Three-index inequalities that P, Q and G leave violated

Example 1: aminoborane, in 6-31G

Aminoborane (BH₄N, SMILES BN). Its nuclei are fixed at these points, in Å:
B 0 0 0.774
N 0 0 −0.604
H3 0 −1.025 1.341
H4 0 1.025 1.341
H5 0 0.836 −1.164
H6 0 −0.836 −1.164
We keep 12 electrons in 24 localized RHF/6-31G orbitals, and freeze 4 core electrons. Filled in Hartree–Fock: 1 = σ(B–N), 2 = πx(B–N), 3 = σ(B–H3), 4 = σ(B–H4), 5 = σ(N–H5), 6 = σ(N–H6). Empty: 7 = σ*(B–N), 8 = πx*(B–N), 9 = σ*(B–H3), 10 = σ*(B–H4), 11 = σ*(N–H5), 12 = σ*(N–H6). Outer (empty, and beyond the valence shells): 13–16 = s, px, py, pz on B; 17–20 = s, px, py, pz on N; 21 = s on H3; 22 = s on H4; 23 = s on H5; 24 = s on H6.

H is the Hamiltonian in these orbitals, defined by its integrals rounded to doubles, and E₀ is its lowest singlet energy, in this finite basis and not the continuum. Energies are in millihartree, measured from the Hartree–Fock energy, rounded to −81.46180 hartree. Hartree–Fock means the solution that our iterations reach, which need not be the lowest. Bounds are proved, rounding errors included, and other numbers are only computed. The bounds are rounded outwards, and the windows between them come from the printed numbers. A solve can stop short of its optimum, usually by under 0.1 millihartree, so two solves of the same program can differ slightly.

A lower bound L comes from a semidefinite program that writes H − L as a sum of squares, plus terms that vanish at this electron number and spin. The P, Q and G conditions supply the squares O†O in which O is a sum of terms a_p a_q (P), of terms a†_p a†_q (Q), or of terms a†_p a_q and a constant (G). The T2′ condition supplies (C + u)†(C + u) + (C + v)(C + v)†, whose three-body parts cancel. Here C is a sum of cubic terms a†_p a_q a_r, and u and v are sums of single annihilators. The T1 condition supplies C†C + CC† with C a sum of terms a_p a_q a_r. For a singlet, T1 and T2′ each split by the spin of C, into a doublet and a quartet part. The quartet part of T2′ has no u or v, so it is plain T2. The dual program minimizes the energy over one- and two-electron density matrices that give the vanishing terms a zero mean and no allowed square a negative one. No real state need have these relaxed density matrices. A square's mean is a quadratic form in its coefficients, so each condition says that this form's matrix has no negative eigenvalue. To write it, we normal-order the terms with respect to Hartree–Fock, and count distinct products of spin-orbital operators as orthonormal.

An upper bound comes from a trial state, for which we try two or more choices of orbitals and starting point, suggested by a rough solve with the whole T2′ doublet, and keep the most promising. Apart from the bound, we compute the state's second-order perturbation correction, from a random sample of its terms if there are too many to sum.

A selected-CI trial state of about 1 million determinants in localized orbitals gives E₀ ≤ −190.9, and second-order perturbation theory would lower its energy by 0.45. P, Q and G give E₀ ≥ −240.6, so the window between the bounds is 49.7 wide.

We show by hand that no state has the relaxed density matrices of P, Q and G. Any C that is cubic in creators and annihilators has {C†, C} = C†C + CC† ≥ 0, and this anticommutator is at most a two-electron operator. To find short C that violate it, we take the terms that weigh most in the lowest eigenvectors of the T1 and T2 matrices, up to 900 for each spin and symmetry, and run a beam search over sums of up to four of them. Here are a few, picked for both violation and variety, with their coefficients rounded to integers. Spin orbitals are written as an orbital's number and a spin, n is a†a, and means are in thousandths. Everything is real, so ⟨{B†, A}⟩ = ⟨{A†, B}⟩.

Inequality 1 is of type T2, on 5 = σ(N–H5), 8 = πx*(B–N) and 11 = σ*(N–H5).
Let C = a†8↑ a11↑ a5↑.
{C†, C} = n8↑ − n5↑ n8↑ + n5↑ n11↑ − n8↑ n11↑
operator | trial state | relaxed
n8↑ | 19.18 | 30.64
n5↑ n8↑ | 18.28 | 25.78
n5↑ n11↑ | 1.64 | 1.24
n8↑ n11↑ | 0.36 | 6.32
At the relaxed density matrices:
⟨{C†, C}⟩ = 30.64 − 25.78 + 1.24 − 6.32 = −0.22
That is negative, where the trial state gives 2.18. Imposing T2′ on this triple of orbitals, with every choice of spins and any u and v, raises the lower bound by less than 0.01.

Inequality 2 is of type T2, on 5 = σ(N–H5), 8 = πx*(B–N) and 11 = σ*(N–H5).
Let C = a†8↓ a11↑ a5↑.
{C†, C} = n8↓ + n5↑ n11↑ − n5↑ n8↓ − n8↓ n11↑
operator | trial state | relaxed
n8↓ | 19.18 | 30.64
n5↑ n11↑ | 1.64 | 1.24
n5↑ n8↓ | 18.11 | 25.34
n8↓ n11↑ | 0.98 | 6.76
At the relaxed density matrices:
⟨{C†, C}⟩ = 30.64 + 1.24 − 25.34 − 6.76 = −0.22
That is negative, where the trial state gives 1.73. Imposing T2′ on this triple of orbitals, with every choice of spins and any u and v, raises the lower bound by less than 0.01.

Inequality 3 is of type T1, on 2 = πx(B–N), 6 = σ(N–H6), 12 = σ*(N–H6) and 24 = outer s(H6).
Let A = a12↑ a6↑ a2↑ and B = a24↑ a6↑ a2↑.
{A†, A} = 1 − n2↑ − n6↑ − n12↑ + n2↑ n6↑ + n2↑ n12↑ + n6↑ n12↑
{B†, B} = 1 − n2↑ − n6↑ − n24↑ + n2↑ n6↑ + n2↑ n24↑ + n6↑ n24↑
{A†, B} = −a†12↑ a24↑ + n2↑ a†12↑ a24↑ + n6↑ a†12↑ a24↑
operator | trial state | relaxed
n2↑ | 975.36 | 960.99
n6↑ | 986.23 | 983.05
n12↑ | 11.53 | 15.30
n2↑ n6↑ | 962.68 | 948.07
n2↑ n12↑ | 10.32 | 10.02
n6↑ n12↑ | 1.64 | 1.24
a†12↑ a24↑ | 0.36 | 0.31
n2↑ a†12↑ a24↑ | 0.42 | −0.72
n6↑ a†12↑ a24↑ | −0.02 | −0.29
n24↑ | 1.03 | 1.63
n2↑ n24↑ | 0.92 | 0.41
n6↑ n24↑ | 0.14 | 0.17
At the relaxed density matrices:
⟨{A†, A}⟩ = 1000 − 960.99 − 983.05 − 15.30 + 948.07 + 10.02 + 1.24 = −0.01
⟨{B†, B}⟩ = 1000 − 960.99 − 983.05 − 1.63 + 948.07 + 0.41 + 0.17 = 2.98
⟨{A†, B}⟩ = −0.31 − 0.72 − 0.29 = −1.32
Take C = 2A + B. Then ⟨{C†, C}⟩ = −4·0.01 + 2.98 − 4·1.32 = −2.34.
That is negative, where the trial state gives 7.36. Imposing T1 on these triples of orbitals, with every choice of spins, raises the lower bound by less than 0.01.

Inequality 4 is of type T2, on 5 = σ(N–H5), 6 = σ(N–H6), 8 = πx*(B–N) and 12 = σ*(N–H6).
Let A = a†8↑ a12↑ a6↑ and B = a†8↑ a12↑ a5↑.
{A†, A} = n8↑ − n6↑ n8↑ + n6↑ n12↑ − n8↑ n12↑
{B†, B} = n8↑ − n5↑ n8↑ + n5↑ n12↑ − n8↑ n12↑
{A†, B} = −n8↑ a†6↑ a5↑ + n12↑ a†6↑ a5↑
operator | trial state | relaxed
n8↑ | 19.18 | 30.64
n6↑ n8↑ | 18.28 | 25.78
n6↑ n12↑ | 1.64 | 1.24
n8↑ n12↑ | 0.36 | 6.32
n8↑ a†6↑ a5↑ | −0.08 | −1.36
n12↑ a†6↑ a5↑ | 0.80 | 0.96
n5↑ n8↑ | 18.28 | 25.78
n5↑ n12↑ | 10.67 | 10.83
At the relaxed density matrices:
⟨{A†, A}⟩ = 30.64 − 25.78 + 1.24 − 6.32 = −0.22
⟨{B†, B}⟩ = 30.64 − 25.78 + 10.83 − 6.32 = 9.37
⟨{A†, B}⟩ = 1.36 + 0.96 = 2.32
Take C = 3A − B. Then ⟨{C†, C}⟩ = −9·0.22 + 9.37 − 6·2.32 = −6.53.
That is negative, where the trial state gives 25.55. Imposing T2′ on these triples of orbitals, with every choice of spins and any u and v, raises the lower bound by 0.01.

Inequality 5 is of type T1, on 2 = πx(B–N), 3 = σ(B–H3), 4 = σ(B–H4), 8 = πx*(B–N) and 18 = outer px(N).
Let A = a8↑ a2↑ a2↓, B = a18↑ a2↑ a2↓ and D = a8↑ a3↑ a4↓.
{A†, A} = 1 − n2↑ − n8↑ − n2↓ + n2↑ n8↑ + n2↑ n2↓ + n2↓ n8↑
{B†, B} = 1 − n2↑ − n18↑ − n2↓ + n2↑ n18↑ + n2↑ n2↓ + n2↓ n18↑
{D†, D} = 1 − n3↑ − n8↑ − n4↓ + n3↑ n8↑ + n3↑ n4↓ + n4↓ n8↑
{A†, B} = −a†8↑ a18↑ + n2↑ a†8↑ a18↑ + n2↓ a†8↑ a18↑
{A†, D} = a†2↑ a†2↓ a4↓ a3↑
{B†, D} = 0
operator | trial state | relaxed
n2↑ | 975.36 | 960.99
n8↑ | 19.18 | 30.64
n2↓ | 975.36 | 960.99
n2↑ n8↑ | 3.02 | 2.77
n2↑ n2↓ | 961.72 | 939.26
n2↓ n8↑ | 9.95 | 11.52
a†8↑ a18↑ | 5.00 | 4.46
n2↑ a†8↑ a18↑ | 0.07 | −0.13
n2↓ a†8↑ a18↑ | 1.69 | 0.81
a†2↑ a†2↓ a4↓ a3↑ | 1.07 | 3.32
n18↑ | 5.66 | 6.78
n2↑ n18↑ | 0.50 | 0.31
n2↓ n18↑ | 3.41 | 3.43
n3↑ | 986.26 | 979.34
n4↓ | 986.26 | 979.34
n3↑ n8↑ | 17.57 | 20.08
n3↑ n4↓ | 973.78 | 968.72
n4↓ n8↑ | 17.88 | 19.47
At the relaxed density matrices:
⟨{A†, A}⟩ = 1000 − 960.99 − 30.64 − 960.99 + 2.77 + 939.26 + 11.52 = 0.93
⟨{B†, B}⟩ = 1000 − 960.99 − 6.78 − 960.99 + 0.31 + 939.26 + 3.43 = 14.24
⟨{D†, D}⟩ = 1000 − 979.34 − 30.64 − 979.34 + 20.08 + 968.72 + 19.47 = 18.95
⟨{A†, B}⟩ = −4.46 − 0.13 + 0.81 = −3.78
⟨{A†, D}⟩ = 3.32
Take C = 5A + B − D. Then ⟨{C†, C}⟩ = 25·0.93 + 14.24 + 18.95 − 10·3.78 − 10·3.32 = −14.56.
That is negative, where the trial state gives 103.43. Imposing T1 on these triples of orbitals, with every choice of spins, raises the lower bound by less than 0.01.

Inequality 6 is of type T1, on 1 = σ(B–N), 2 = πx(B–N), 3 = σ(B–H3), 4 = σ(B–H4), 5 = σ(N–H5) and 8 = πx*(B–N).
Let A = a8↑ a4↑ a2↑, B = a8↑ a3↑ a2↑, D = a8↑ a2↑ a1↑ and F = a8↑ a5↑ a2↑.
{A†, A} = 1 − n2↑ − n4↑ − n8↑ + n2↑ n4↑ + n2↑ n8↑ + n4↑ n8↑
{B†, B} = 1 − n2↑ − n3↑ − n8↑ + n2↑ n3↑ + n2↑ n8↑ + n3↑ n8↑
{D†, D} = 1 − n1↑ − n2↑ − n8↑ + n1↑ n2↑ + n1↑ n8↑ + n2↑ n8↑
{F†, F} = 1 − n2↑ − n5↑ − n8↑ + n2↑ n5↑ + n2↑ n8↑ + n5↑ n8↑
{A†, B} = −a†4↑ a3↑ + n2↑ a†4↑ a3↑ + n8↑ a†4↑ a3↑
{A†, D} = a†4↑ a1↑ − n2↑ a†4↑ a1↑ − n8↑ a†4↑ a1↑
{A†, F} = −a†4↑ a5↑ + n2↑ a†4↑ a5↑ + n8↑ a†4↑ a5↑
{B†, D} = a†3↑ a1↑ − n2↑ a†3↑ a1↑ − n8↑ a†3↑ a1↑
{B†, F} = −a†3↑ a5↑ + n2↑ a†3↑ a5↑ + n8↑ a†3↑ a5↑
{D†, F} = a†1↑ a5↑ − n2↑ a†1↑ a5↑ − n8↑ a†1↑ a5↑
operator | trial state | relaxed
n2↑ | 975.36 | 960.99
n4↑ | 986.26 | 979.34
n8↑ | 19.18 | 30.64
n2↑ n4↑ | 962.37 | 949.85
n2↑ n8↑ | 3.02 | 2.77
n4↑ n8↑ | 17.57 | 20.08
a†4↑ a3↑ | 0.30 | 0.77
n2↑ a†4↑ a3↑ | 0.35 | 2.02
n8↑ a†4↑ a3↑ | −0.95 | −2.58
a†4↑ a1↑ | 1.35 | 1.09
n2↑ a†4↑ a1↑ | 1.05 | 1.16
n8↑ a†4↑ a1↑ | −0.09 | −1.31
a†4↑ a5↑ | 0.67 | 1.55
n2↑ a†4↑ a5↑ | 0.63 | 0.94
n8↑ a†4↑ a5↑ | 0.21 | 1.53
n3↑ | 986.26 | 979.34
n2↑ n3↑ | 962.37 | 949.85
n3↑ n8↑ | 17.57 | 20.08
a†3↑ a1↑ | 1.35 | 1.09
n2↑ a†3↑ a1↑ | 1.05 | 1.16
n8↑ a†3↑ a1↑ | −0.09 | −1.31
a†3↑ a5↑ | −0.58 | −1.15
n2↑ a†3↑ a5↑ | −0.50 | −1.16
n8↑ a†3↑ a5↑ | 0.08 | 0.48
n1↑ | 987.89 | 984.32
n1↑ n2↑ | 964.62 | 948.73
n1↑ n8↑ | 17.76 | 26.14
a†1↑ a5↑ | 2.21 | 1.87
n2↑ a†1↑ a5↑ | 1.85 | 2.42
n8↑ a†1↑ a5↑ | 0.20 | −0.46
n5↑ | 986.23 | 983.05
n2↑ n5↑ | 962.68 | 948.07
n5↑ n8↑ | 18.28 | 25.78
At the relaxed density matrices:
⟨{A†, A}⟩ = 1000 − 960.99 − 979.34 − 30.64 + 949.85 + 2.77 + 20.08 = 1.73
⟨{B†, B}⟩ = 1000 − 960.99 − 979.34 − 30.64 + 949.85 + 2.77 + 20.08 = 1.73
⟨{D†, D}⟩ = 1000 − 984.32 − 960.99 − 30.64 + 948.73 + 26.14 + 2.77 = 1.69
⟨{F†, F}⟩ = 1000 − 960.99 − 983.05 − 30.64 + 948.07 + 2.77 + 25.78 = 1.94
⟨{A†, B}⟩ = −0.77 + 2.02 − 2.58 = −1.33
⟨{A†, D}⟩ = 1.09 − 1.16 + 1.31 = 1.24
⟨{A†, F}⟩ = −1.55 + 0.94 + 1.53 = 0.92
⟨{B†, D}⟩ = 1.09 − 1.16 + 1.31 = 1.24
⟨{B†, F}⟩ = 1.15 − 1.16 + 0.48 = 0.47
⟨{D†, F}⟩ = 1.87 − 2.42 + 0.46 = −0.09
Take C = 2A + 2B − 2D − F. Then ⟨{C†, C}⟩ = 4·1.73 + 4·1.73 + 4·1.69 + 1.94 − 8·1.33 − 8·1.24 − 4·0.92 − 8·1.24 − 4·0.47 − 4·0.09 = −13.86.
That is negative, where the trial state gives 18.25. Imposing T1 on these triples of orbitals, with every choice of spins, raises the lower bound by 0.02.

Now we try longer operators. For each condition below we find the lowest eigenvector of its whole matrix at the relaxed density matrices of P, Q and G. We rank its cubic terms by their squared coefficient times their diagonal element's height above that eigenvalue. We take the highest, with every choice of spins on the same orbitals, and impose the condition on those alone, with any u and v for T2′. The eigenvalues are those of that smaller matrix, in thousandths. A negative eigenvalue is a violation, and any above −0.05 is shown as 0.

T1 doublet:
cubic terms | lowest eigenvalue | fifth | E₀ ≥ | gain
14 | −3.8 | 0 | −240.5 | 0.1
40 | −7.0 | 0 | −240.2 | 0.4
130 | −9.8 | −2.0 | −239.1 | 1.5
411 | −10.9 | −4.3 | −237.3 | 3.3
4600 (all) | −11.1 | −7.5 | −226.0 | 14.6

T1 quartet:
cubic terms | lowest eigenvalue | fifth | E₀ ≥ | gain
10 | −1.3 | 0 | −240.5 | 0.1
30 | −2.5 | 0 | −240.3 | 0.3
100 | −3.5 | −0.1 | −240.1 | 0.5
300 | −3.8 | −0.9 | −239.8 | 0.8
2024 (all) | −3.8 | −2.7 | −238.4 | 2.2

T2′ doublet:
cubic terms | lowest eigenvalue | fifth | E₀ ≥ | gain
16 | −3.7 | 0 | −240.5 | 0.1
44 | −12.5 | −0.5 | −239.4 | 1.2
164 | −20.2 | −4.4 | −237.0 | 3.6
436 | −23.6 | −10.2 | −230.7 | 9.9
1450 | −26.5 | −14.4 | −218.6 | 22.0
3996 | −27.5 | −17.2 | −204.1 | 36.5
13824 (all) | −27.6 | −20.8 | −192.7 | 47.9

Example 2: the anion H₂NO⁻ (SMILES [NH-]O) with its N–O bond stretched to 2.40 Å, in 6-31G

The definitions and methods carry over from above, with every symbol now referring to this example.

The anion H₂NO⁻ (SMILES [NH-]O), with its N–O bond stretched from 1.51 to 2.40 Å. Its nuclei are fixed at these points, in Å:
N 0.048 0.218 −1.254
O 0.087 −0.164 1.115
H3 −0.434 −0.647 −1.599
H4 −0.597 0.431 1.454
We keep 14 electrons in 20 localized RHF/6-31G orbitals, and freeze 4 core electrons. Filled in Hartree–Fock: 1 = s(N), 2 = p(N), 3 = σ(N–H3), 4 = s(O), 5 = p(O), 6 = p′(O), 7 = σ(O–H4). Empty: 8 = p′(N), 9 = σ*(N–H3), 10 = σ*(O–H4). Outer (empty, and beyond the valence shells): 11–14 = s, px, py, pz on N; 15–18 = s, px, py, pz on O; 19 = s on H3; 20 = s on H4.

Energies are in millihartree, measured from the Hartree–Fock energy, rounded to −130.19228 hartree.

A selected-CI trial state of about 1 million determinants in localized orbitals gives E₀ ≤ −264.3, and second-order perturbation theory would lower its energy by 0.69. P, Q and G give E₀ ≥ −331.5, so the window between the bounds is 67.2 wide.

Inequality 1 is of type T2, on 7 = σ(O–H4), 8 = p′(N) and 10 = σ*(O–H4).
Let C = a†8↓ a10↑ a7↑.
{C†, C} = n8↓ + n7↑ n10↑ − n7↑ n8↓ − n8↓ n10↑
operator | trial state | relaxed
n8↓ | 119.2 | 249.6
n7↑ n10↑ | 3.0 | 11.2
n7↑ n8↓ | 115.3 | 241.1
n8↓ n10↑ | 3.8 | 25.5
At the relaxed density matrices:
⟨{C†, C}⟩ = 249.6 + 11.2 − 241.1 − 25.5 = −5.8
That is negative, where the trial state gives 3.1. Imposing T2′ on this triple of orbitals, with every choice of spins and any u and v, raises the lower bound by 0.11.

Inequality 2 is of type T1, on 6 = p′(O), 7 = σ(O–H4) and 10 = σ*(O–H4).
Let A = a7↑ a6↑ a10↓ and B = a10↑ a7↑ a6↓.
{A†, A} = 1 − n6↑ − n7↑ − n10↓ + n6↑ n7↑ + n6↑ n10↓ + n7↑ n10↓
{B†, B} = 1 − n7↑ − n10↑ − n6↓ + n7↑ n10↑ + n6↓ n7↑ + n6↓ n10↑
{A†, B} = −a†6↑ a†10↓ a6↓ a10↑
operator | trial state | relaxed
n6↑ | 888.9 | 853.0
n7↑ | 982.4 | 979.1
n10↓ | 16.5 | 29.8
n6↑ n7↑ | 874.2 | 835.3
n6↑ n10↓ | 12.4 | 9.3
n7↑ n10↓ | 7.5 | 15.2
a†6↑ a†10↓ a6↓ a10↑ | −0.7 | −6.7
n10↑ | 16.5 | 29.8
n6↓ | 888.9 | 853.0
n7↑ n10↑ | 3.0 | 11.2
n6↓ n7↑ | 876.3 | 839.6
n6↓ n10↑ | 12.4 | 9.3
At the relaxed density matrices:
⟨{A†, A}⟩ = 1000 − 853.0 − 979.1 − 29.8 + 835.3 + 9.3 + 15.2 = −2.1
⟨{B†, B}⟩ = 1000 − 979.1 − 29.8 − 853.0 + 11.2 + 839.6 + 9.3 = −1.8
⟨{A†, B}⟩ = 6.7
Take C = A − B. Then ⟨{C†, C}⟩ = −2.1 − 1.8 − 2·6.7 = −17.3.
That is negative, where the trial state gives 8.8. Imposing T1 on these triples of orbitals, with every choice of spins, raises the lower bound by 0.34.

Inequality 3 is of type T1, on 2 = p(N), 5 = p(O), 16 = outer px(O) and 17 = outer py(O).
Let A = a16↑ a5↑ a2↑ and B = a17↑ a5↑ a2↑.
{A†, A} = 1 − n2↑ − n5↑ − n16↑ + n2↑ n5↑ + n2↑ n16↑ + n5↑ n16↑
{B†, B} = 1 − n2↑ − n5↑ − n17↑ + n2↑ n5↑ + n2↑ n17↑ + n5↑ n17↑
{A†, B} = −a†16↑ a17↑ + n2↑ a†16↑ a17↑ + n5↑ a†16↑ a17↑
operator | trial state | relaxed
n2↑ | 978.6 | 881.9
n5↑ | 989.4 | 963.7
n16↑ | 6.9 | 8.8
n2↑ n5↑ | 968.2 | 846.0
n2↑ n16↑ | 6.7 | 3.6
n5↑ n16↑ | 2.3 | 2.5
a†16↑ a17↑ | 2.8 | 3.1
n2↑ a†16↑ a17↑ | 2.7 | 1.6
n5↑ a†16↑ a17↑ | −1.6 | −2.1
n17↑ | 7.5 | 9.6
n2↑ n17↑ | 7.4 | 4.5
n5↑ n17↑ | 2.4 | 2.6
At the relaxed density matrices:
⟨{A†, A}⟩ = 1000 − 881.9 − 963.7 − 8.8 + 846.0 + 3.6 + 2.5 = −2.3
⟨{B†, B}⟩ = 1000 − 881.9 − 963.7 − 9.6 + 846.0 + 4.5 + 2.6 = −2.1
⟨{A†, B}⟩ = −3.1 + 1.6 − 2.1 = −3.6
Take C = A + B. Then ⟨{C†, C}⟩ = −2.3 − 2.1 − 2·3.6 = −11.6.
That is negative, where the trial state gives 1.4. Imposing T1 on these triples of orbitals, with every choice of spins, raises the lower bound by 0.06.

Inequality 4 is of type T2, on 7 = σ(O–H4), 8 = p′(N) and 10 = σ*(O–H4).
Let A = a†8↑ a10↑ a7↑ and B = a†8↓ a10↓ a7↑.
{A†, A} = n8↑ − n7↑ n8↑ + n7↑ n10↑ − n8↑ n10↑
{B†, B} = n8↓ − n7↑ n8↓ + n7↑ n10↓ − n8↓ n10↓
{A†, B} = a†10↑ a†8↓ a10↓ a8↑
operator | trial state | relaxed
n8↑ | 119.2 | 249.6
n7↑ n8↑ | 115.9 | 242.3
n7↑ n10↑ | 3.0 | 11.2
n8↑ n10↑ | 2.3 | 15.8
a†10↑ a†8↓ a10↓ a8↑ | 1.5 | 9.7
n8↓ | 119.2 | 249.6
n7↑ n8↓ | 115.3 | 241.1
n7↑ n10↓ | 7.5 | 15.2
n8↓ n10↓ | 2.3 | 15.8
At the relaxed density matrices:
⟨{A†, A}⟩ = 249.6 − 242.3 + 11.2 − 15.8 = 2.7
⟨{B†, B}⟩ = 249.6 − 241.1 + 15.2 − 15.8 = 7.9
⟨{A†, B}⟩ = 9.7
Take C = A − B. Then ⟨{C†, C}⟩ = 2.7 + 7.9 − 2·9.7 = −8.8.
That is negative, where the trial state gives 10.1. Imposing T2′ on these triples of orbitals, with every choice of spins and any u and v, raises the lower bound by 0.11.

Inequality 5 is of type T2, on 2 = p(N), 6 = p′(O) and 8 = p′(N).
Let A = a†6↓ a8↑ a2↑, B = a†8↓ a8↑ a2↑ and D = a†8↓ a6↑ a2↑.
{A†, A} = n6↓ + n2↑ n8↑ − n2↑ n6↓ − n6↓ n8↑
{B†, B} = n8↓ + n2↑ n8↑ − n2↑ n8↓ − n8↑ n8↓
{D†, D} = n8↓ + n2↑ n6↑ − n2↑ n8↓ − n6↑ n8↓
{A†, B} = a†8↓ a6↓ − n2↑ a†8↓ a6↓ − n8↑ a†8↓ a6↓
{A†, D} = −a†8↑ a†8↓ a6↓ a6↑
{B†, D} = n2↑ a†8↑ a6↑ − n8↓ a†8↑ a6↑
operator | trial state | relaxed
n6↓ | 888.93 | 852.98
n2↑ n8↑ | 108.07 | 147.16
n2↑ n6↓ | 871.07 | 792.09
n6↓ n8↑ | 74.93 | 177.03
a†8↓ a6↓ | −149.39 | −113.25
n2↑ a†8↓ a6↓ | −148.25 | −92.31
n8↑ a†8↓ a6↓ | 44.49 | 43.64
a†8↑ a†8↓ a6↓ a6↑ | −167.10 | −166.24
n8↓ | 119.24 | 249.58
n2↑ n8↓ | 107.66 | 155.29
n8↑ n8↓ | 56.46 | 130.95
n2↑ a†8↑ a6↑ | −148.44 | −116.05
n8↓ a†8↑ a6↑ | 44.49 | 43.64
n2↑ n6↑ | 870.17 | 763.89
n6↑ n8↓ | 74.93 | 177.03
At the relaxed density matrices:
⟨{A†, A}⟩ = 852.98 + 147.16 − 792.09 − 177.03 = 31.02
⟨{B†, B}⟩ = 249.58 + 147.16 − 155.29 − 130.95 = 110.50
⟨{D†, D}⟩ = 249.58 + 763.89 − 155.29 − 177.03 = 681.15
⟨{A†, B}⟩ = −113.25 + 92.31 − 43.64 = −64.58
⟨{A†, D}⟩ = 166.24
⟨{B†, D}⟩ = −116.05 − 43.64 = −159.69
Take C = 5A + B − D. Then ⟨{C†, C}⟩ = 25·31.02 + 110.50 + 681.15 − 10·64.58 − 10·166.24 + 2·159.69 = −421.67.
That is negative, where the trial state gives 403.57. Imposing T2′ on these triples of orbitals, with every choice of spins and any u and v, raises the lower bound by 0.26.

Inequality 6 is of type T2, on 2 = p(N), 6 = p′(O), 7 = σ(O–H4), 8 = p′(N) and 10 = σ*(O–H4).
Let A = a†8↓ a7↓ a10↑, B = a†8↓ a10↓ a7↑ and D = a†2↑ a10↑ a6↑.
{A†, A} = n8↓ + n7↓ n10↑ − n8↓ n10↑ − n7↓ n8↓
{B†, B} = n8↓ − n7↑ n8↓ + n7↑ n10↓ − n8↓ n10↓
{D†, D} = n2↑ − n2↑ n6↑ − n2↑ n10↑ + n6↑ n10↑
{A†, B} = a†10↑ a†7↓ a10↓ a7↑
{A†, D} = −a†2↑ a†7↓ a8↓ a6↑
{B†, D} = 0
operator | trial state | relaxed
n8↓ | 119.24 | 249.58
n7↓ n10↑ | 7.46 | 15.15
n8↓ n10↑ | 3.81 | 25.48
n7↓ n8↓ | 115.85 | 242.29
a†10↑ a†7↓ a10↓ a7↑ | 4.47 | 3.95
a†2↑ a†7↓ a8↓ a6↑ | −0.55 | −4.16
n7↑ n8↓ | 115.31 | 241.11
n7↑ n10↓ | 7.46 | 15.15
n8↓ n10↓ | 2.31 | 15.78
n2↑ | 978.63 | 881.93
n2↑ n6↑ | 870.17 | 763.89
n2↑ n10↑ | 15.98 | 14.61
n6↑ n10↑ | 13.12 | 15.99
At the relaxed density matrices:
⟨{A†, A}⟩ = 249.58 + 15.15 − 25.48 − 242.29 = −3.04
⟨{B†, B}⟩ = 249.58 − 241.11 + 15.15 − 15.78 = 7.84
⟨{D†, D}⟩ = 881.93 − 763.89 − 14.61 + 15.99 = 119.42
⟨{A†, B}⟩ = 3.95
⟨{A†, D}⟩ = 4.16
Take C = 15A − 5B − D. Then ⟨{C†, C}⟩ = −225·3.04 + 25·7.84 + 119.42 − 150·3.95 − 30·4.16 = −1085.88.
That is negative, where the trial state gives 1229.60. Imposing T2′ on these triples of orbitals, with every choice of spins and any u and v, raises the lower bound by 0.12.

Now we try longer operators.

T1 doublet:
cubic terms | lowest eigenvalue | fifth | E₀ ≥ | gain
13 | −2.5 | 0 | −331.5 | 0.0
40 | −9.3 | 0 | −331.1 | 0.4
140 | −13.1 | 0 | −330.9 | 0.6
416 | −15.3 | −2.6 | −330.2 | 1.3
1314 | −16.1 | −7.6 | −323.8 | 7.7
2660 (all) | −16.2 | −9.1 | −311.9 | 19.6

T1 quartet:
cubic terms | lowest eigenvalue | fifth | E₀ ≥ | gain
10 | −3.0 | 0 | −331.4 | 0.1
30 | −5.7 | 0 | −331.0 | 0.5
100 | −6.8 | −1.3 | −330.6 | 0.9
300 | −7.3 | −2.9 | −329.9 | 1.6
1140 (all) | −7.5 | −5.6 | −327.1 | 4.4

T2 quartet:
cubic terms | lowest eigenvalue | fifth | E₀ ≥ | gain
10 | −21.7 | 0 | −331.0 | 0.5
30 | −25.8 | 0 | −330.8 | 0.7
100 | −28.3 | 0 | −330.4 | 1.1
300 | −29.5 | −2.2 | −329.4 | 2.1
1000 | −30.0 | −6.1 | −325.9 | 5.6
3800 (all) | −30.1 | −8.8 | −309.9 | 21.6

T2′ doublet:
cubic terms | lowest eigenvalue | fifth | E₀ ≥ | gain
11 | −15.5 | 0 | −331.4 | 0.1
42 | −27.3 | 0 | −330.8 | 0.7
150 | −36.6 | −1.3 | −329.8 | 1.7
436 | −42.6 | −7.8 | −327.0 | 4.5
1419 | −46.4 | −14.5 | −307.1 | 24.4
4053 | −47.6 | −20.4 | −283.6 | 47.9
8000 (all) | −47.8 | −23.0 | −272.0 | 59.5

Example 3: protonated hydrogen cyanide, in 6-31G

The definitions and methods carry over from above, with every symbol now referring to this example.

Protonated hydrogen cyanide (CH₂N⁺, SMILES C#[NH+]). Its nuclei are fixed at these points, in Å:
C 0 0 0.6
N 0 0 −0.533
H3 0 0 1.675
H4 0 0 −1.548
We keep 10 electrons in 20 localized RHF/6-31G orbitals, and freeze 4 core electrons. Filled in Hartree–Fock: 1 = σ(C–N), 2 = πx(C–N), 3 = πy(C–N), 4 = σ(C–H3), 5 = σ(N–H4). Empty: 6 = σ*(C–N), 7 = πx*(C–N), 8 = πy*(C–N), 9 = σ*(C–H3), 10 = σ*(N–H4). Outer (empty, and beyond the valence shells): 11–14 = s, px, py, pz on C; 15–18 = s, px, py, pz on N; 19 = s on H3; 20 = s on H4.

Energies are in millihartree, measured from the Hartree–Fock energy, rounded to −93.11759 hartree.

A selected-CI trial state of about 1 million determinants in localized orbitals gives E₀ ≤ −220.1, and second-order perturbation theory would lower its energy by 0.03. P, Q and G give E₀ ≥ −262.2, so the window between the bounds is 42.1 wide.

Inequality 1 is of type T1, on 2 = πx(C–N) and 7 = πx*(C–N).
Let C = a7↑ a2↑ a2↓.
{C†, C} = 1 − n2↑ − n7↑ − n2↓ + n2↑ n7↑ + n2↑ n2↓ + n2↓ n7↑
operator | trial state | relaxed
n2↑ | 961.9 | 952.9
n7↑ | 34.5 | 41.9
n2↓ | 961.9 | 952.9
n2↑ n7↑ | 4.2 | 3.6
n2↑ n2↓ | 943.1 | 927.9
n2↓ n7↑ | 14.3 | 14.1
At the relaxed density matrices:
⟨{C†, C}⟩ = 1000 − 952.9 − 41.9 − 952.9 + 3.6 + 927.9 + 14.1 = −2.1
That is negative, where the trial state gives 3.3. Imposing T1 on this triple of orbitals, with every choice of spins, raises the lower bound by 0.02.

Inequality 2 is of type T2, on 2 = πx(C–N), 7 = πx*(C–N) and 8 = πy*(C–N).
Let C = a†8↓ a7↑ a2↑.
{C†, C} = n8↓ + n2↑ n7↑ − n2↑ n8↓ − n7↑ n8↓
operator | trial state | relaxed
n8↓ | 34.49 | 41.92
n2↑ n7↑ | 4.15 | 3.56
n2↑ n8↓ | 26.10 | 29.19
n7↑ n8↓ | 9.12 | 16.96
At the relaxed density matrices:
⟨{C†, C}⟩ = 41.92 + 3.56 − 29.19 − 16.96 = −0.67
That is negative, where the trial state gives 3.42. Imposing T2′ on this triple of orbitals, with every choice of spins and any u and v, raises the lower bound by 0.06.

Inequality 3 is of type T2, on 2 = πx(C–N), 4 = σ(C–H3) and 9 = σ*(C–H3).
Let C = a†2↓ a9↑ a4↑.
{C†, C} = n2↓ + n4↑ n9↑ − n2↓ n4↑ − n2↓ n9↑
operator | trial state | relaxed
n2↓ | 961.88 | 952.90
n4↑ n9↑ | 1.49 | 0.95
n2↓ n4↑ | 949.64 | 944.15
n2↓ n9↑ | 8.55 | 10.23
At the relaxed density matrices:
⟨{C†, C}⟩ = 952.90 + 0.95 − 944.15 − 10.23 = −0.53
That is negative, where the trial state gives 5.18. Imposing T2′ on this triple of orbitals, with every choice of spins and any u and v, raises the lower bound by less than 0.01.

Inequality 4 is of type T2, on 2 = πx(C–N), 7 = πx*(C–N) and 8 = πy*(C–N).
Let A = a†8↑ a7↑ a2↑ and B = a†8↓ a2↓ a7↑.
{A†, A} = n8↑ + n2↑ n7↑ − n2↑ n8↑ − n7↑ n8↑
{B†, B} = n8↓ + n2↓ n7↑ − n7↑ n8↓ − n2↓ n8↓
{A†, B} = −a†2↑ a†8↓ a2↓ a8↑
operator | trial state | relaxed
n8↑ | 34.5 | 41.9
n2↑ n7↑ | 4.2 | 3.6
n2↑ n8↑ | 29.2 | 34.9
n7↑ n8↑ | 3.9 | 8.4
a†2↑ a†8↓ a2↓ a8↑ | −3.1 | −5.7
n8↓ | 34.5 | 41.9
n2↓ n7↑ | 14.3 | 14.1
n7↑ n8↓ | 9.1 | 17.0
n2↓ n8↓ | 29.2 | 34.9
At the relaxed density matrices:
⟨{A†, A}⟩ = 41.9 + 3.6 − 34.9 − 8.4 = 2.2
⟨{B†, B}⟩ = 41.9 + 14.1 − 17.0 − 34.9 = 4.1
⟨{A†, B}⟩ = 5.7
Take C = A − B. Then ⟨{C†, C}⟩ = 2.2 + 4.1 − 2·5.7 = −5.1.
That is negative, where the trial state gives 9.9. Imposing T2′ on these triples of orbitals, with every choice of spins and any u and v, raises the lower bound by 0.06.

Inequality 5 is of type T1, on 3 = πy(C–N), 4 = σ(C–H3), 8 = πy*(C–N) and 17 = outer py(N).
Let A = a8↑ a3↑ a3↓, B = a8↑ a4↑ a4↓ and D = a17↑ a8↑ a17↓.
{A†, A} = 1 − n3↑ − n8↑ − n3↓ + n3↑ n8↑ + n3↑ n3↓ + n3↓ n8↑
{B†, B} = 1 − n4↑ − n8↑ − n4↓ + n4↑ n8↑ + n4↑ n4↓ + n4↓ n8↑
{D†, D} = 1 − n8↑ − n17↑ − n17↓ + n8↑ n17↑ + n8↑ n17↓ + n17↑ n17↓
{A†, B} = a†3↑ a†3↓ a4↓ a4↑
{A†, D} = −a†3↑ a†3↓ a17↓ a17↑
{B†, D} = −a†4↑ a†4↓ a17↓ a17↑
operator | trial state | relaxed
n3↑ | 961.88 | 952.90
n8↑ | 34.49 | 41.92
n3↓ | 961.88 | 952.90
n3↑ n8↑ | 4.15 | 3.56
n3↑ n3↓ | 943.09 | 927.91
n3↓ n8↑ | 14.30 | 14.06
a†3↑ a†3↓ a4↓ a4↑ | 3.96 | 6.89
a†3↑ a†3↓ a17↓ a17↑ | −20.16 | −24.45
n4↑ | 985.71 | 979.66
n4↓ | 985.71 | 979.66
n4↑ n8↑ | 32.20 | 30.30
n4↑ n4↓ | 980.56 | 977.22
n4↓ n8↑ | 32.71 | 29.67
a†4↑ a†4↓ a17↓ a17↑ | −1.16 | 0.22
n17↑ | 3.00 | 3.92
n17↓ | 3.00 | 3.92
n8↑ n17↑ | 0.03 | 0.75
n8↑ n17↓ | 0.33 | 1.22
n17↑ n17↓ | 0.51 | 1.27
At the relaxed density matrices:
⟨{A†, A}⟩ = 1000 − 952.90 − 41.92 − 952.90 + 3.56 + 927.91 + 14.06 = −2.19
⟨{B†, B}⟩ = 1000 − 979.66 − 41.92 − 979.66 + 30.30 + 977.22 + 29.67 = 35.95
⟨{D†, D}⟩ = 1000 − 41.92 − 3.92 − 3.92 + 0.75 + 1.22 + 1.27 = 953.48
⟨{A†, B}⟩ = 6.89
⟨{A†, D}⟩ = 24.45
⟨{B†, D}⟩ = −0.22
Take C = 20A − 3B − D. Then ⟨{C†, C}⟩ = −400·2.19 + 9·35.95 + 953.48 − 120·6.89 − 40·24.45 − 6·0.22 = −1405.09.
That is negative, where the trial state gives 1357.78. Imposing T1 on these triples of orbitals, with every choice of spins, raises the lower bound by 0.07.

Inequality 6 is of type T1, on 1 = σ(C–N), 2 = πx(C–N), 3 = πy(C–N), 4 = σ(C–H3), 5 = σ(N–H4), 6 = σ*(C–N), 7 = πx*(C–N) and 8 = πy*(C–N).
Let A = a7↑ a3↑ a2↑, B = a6↑ a3↑ a1↑, D = a8↑ a5↑ a1↑ and F = a8↑ a4↑ a1↑.
{A†, A} = 1 − n2↑ − n3↑ − n7↑ + n2↑ n3↑ + n2↑ n7↑ + n3↑ n7↑
{B†, B} = 1 − n1↑ − n3↑ − n6↑ + n1↑ n3↑ + n1↑ n6↑ + n3↑ n6↑
{D†, D} = 1 − n1↑ − n5↑ − n8↑ + n1↑ n5↑ + n1↑ n8↑ + n5↑ n8↑
{F†, F} = 1 − n1↑ − n4↑ − n8↑ + n1↑ n4↑ + n1↑ n8↑ + n4↑ n8↑
{A†, B} = a†2↑ a†7↑ a6↑ a1↑
{A†, D} = 0
{A†, F} = 0
{B†, D} = a†3↑ a†6↑ a8↑ a5↑
{B†, F} = a†3↑ a†6↑ a8↑ a4↑
{D†, F} = −a†5↑ a4↑ + n1↑ a†5↑ a4↑ + n8↑ a†5↑ a4↑
operator | trial state | relaxed
n2↑ | 961.88 | 952.90
n3↑ | 961.88 | 952.90
n7↑ | 34.49 | 41.92
n2↑ n3↑ | 928.32 | 909.89
n2↑ n7↑ | 4.15 | 3.56
n3↑ n7↑ | 29.15 | 34.91
a†2↑ a†7↑ a6↑ a1↑ | −0.71 | −1.83
n1↑ | 990.31 | 987.40
n6↑ | 9.38 | 11.79
n1↑ n3↑ | 953.18 | 942.85
n1↑ n6↑ | 3.33 | 2.98
n3↑ n6↑ | 7.30 | 7.55
a†3↑ a†6↑ a8↑ a5↑ | 2.68 | 3.90
a†3↑ a†6↑ a8↑ a4↑ | 2.11 | 2.98
n5↑ | 987.20 | 983.78
n8↑ | 34.49 | 41.92
n1↑ n5↑ | 977.81 | 977.85
n1↑ n8↑ | 32.96 | 37.72
n5↑ n8↑ | 32.91 | 35.03
a†5↑ a4↑ | −0.14 | 0.41
n1↑ a†5↑ a4↑ | −0.15 | 0.41
n8↑ a†5↑ a4↑ | 0.17 | 1.26
n4↑ | 985.71 | 979.66
n1↑ n4↑ | 976.29 | 974.26
n4↑ n8↑ | 32.20 | 30.30
At the relaxed density matrices:
⟨{A†, A}⟩ = 1000 − 952.90 − 952.90 − 41.92 + 909.89 + 3.56 + 34.91 = 0.64
⟨{B†, B}⟩ = 1000 − 987.40 − 952.90 − 11.79 + 942.85 + 2.98 + 7.55 = 1.29
⟨{D†, D}⟩ = 1000 − 987.40 − 983.78 − 41.92 + 977.85 + 37.72 + 35.03 = 37.50
⟨{F†, F}⟩ = 1000 − 987.40 − 979.66 − 41.92 + 974.26 + 37.72 + 30.30 = 33.30
⟨{A†, B}⟩ = −1.83
⟨{B†, D}⟩ = 3.90
⟨{B†, F}⟩ = 2.98
⟨{D†, F}⟩ = −0.41 + 0.41 + 1.26 = 1.26
Take C = 8A + 8B − D − F. Then ⟨{C†, C}⟩ = 64·0.64 + 64·1.29 + 37.50 + 33.30 − 128·1.83 − 16·3.90 − 16·2.98 + 2·1.26 = −147.48.
That is negative, where the trial state gives 254.46. Imposing T1 on these triples of orbitals, with every choice of spins, raises the lower bound by 0.12.

Now we try longer operators.

T1 doublet:
cubic terms | lowest eigenvalue | fifth | E₀ ≥ | gain
13 | −8.2 | 0 | −261.4 | 0.8
38 | −10.7 | 0 | −260.9 | 1.3
145 | −12.2 | −1.9 | −259.8 | 2.4
395 | −12.5 | −3.8 | −258.2 | 4.0
2660 (all) | −12.5 | −8.6 | −248.5 | 13.7

T1 quartet:
cubic terms | lowest eigenvalue | fifth | E₀ ≥ | gain
10 | −1.9 | 0 | −262.1 | 0.1
30 | −2.7 | 0 | −262.0 | 0.2
1140 (all) | −3.0 | −1.9 | −260.4 | 1.8

T2′ doublet:
cubic terms | lowest eigenvalue | fifth | E₀ ≥ | gain
16 | −2.0 | 0 | −262.0 | 0.2
51 | −12.3 | −2.2 | −259.5 | 2.7
155 | −18.5 | −6.6 | −254.8 | 7.4
425 | −21.1 | −9.9 | −246.3 | 15.9
1275 | −22.5 | −12.8 | −232.8 | 29.4
8000 (all) | −22.6 | −18.9 | −221.6 | 40.6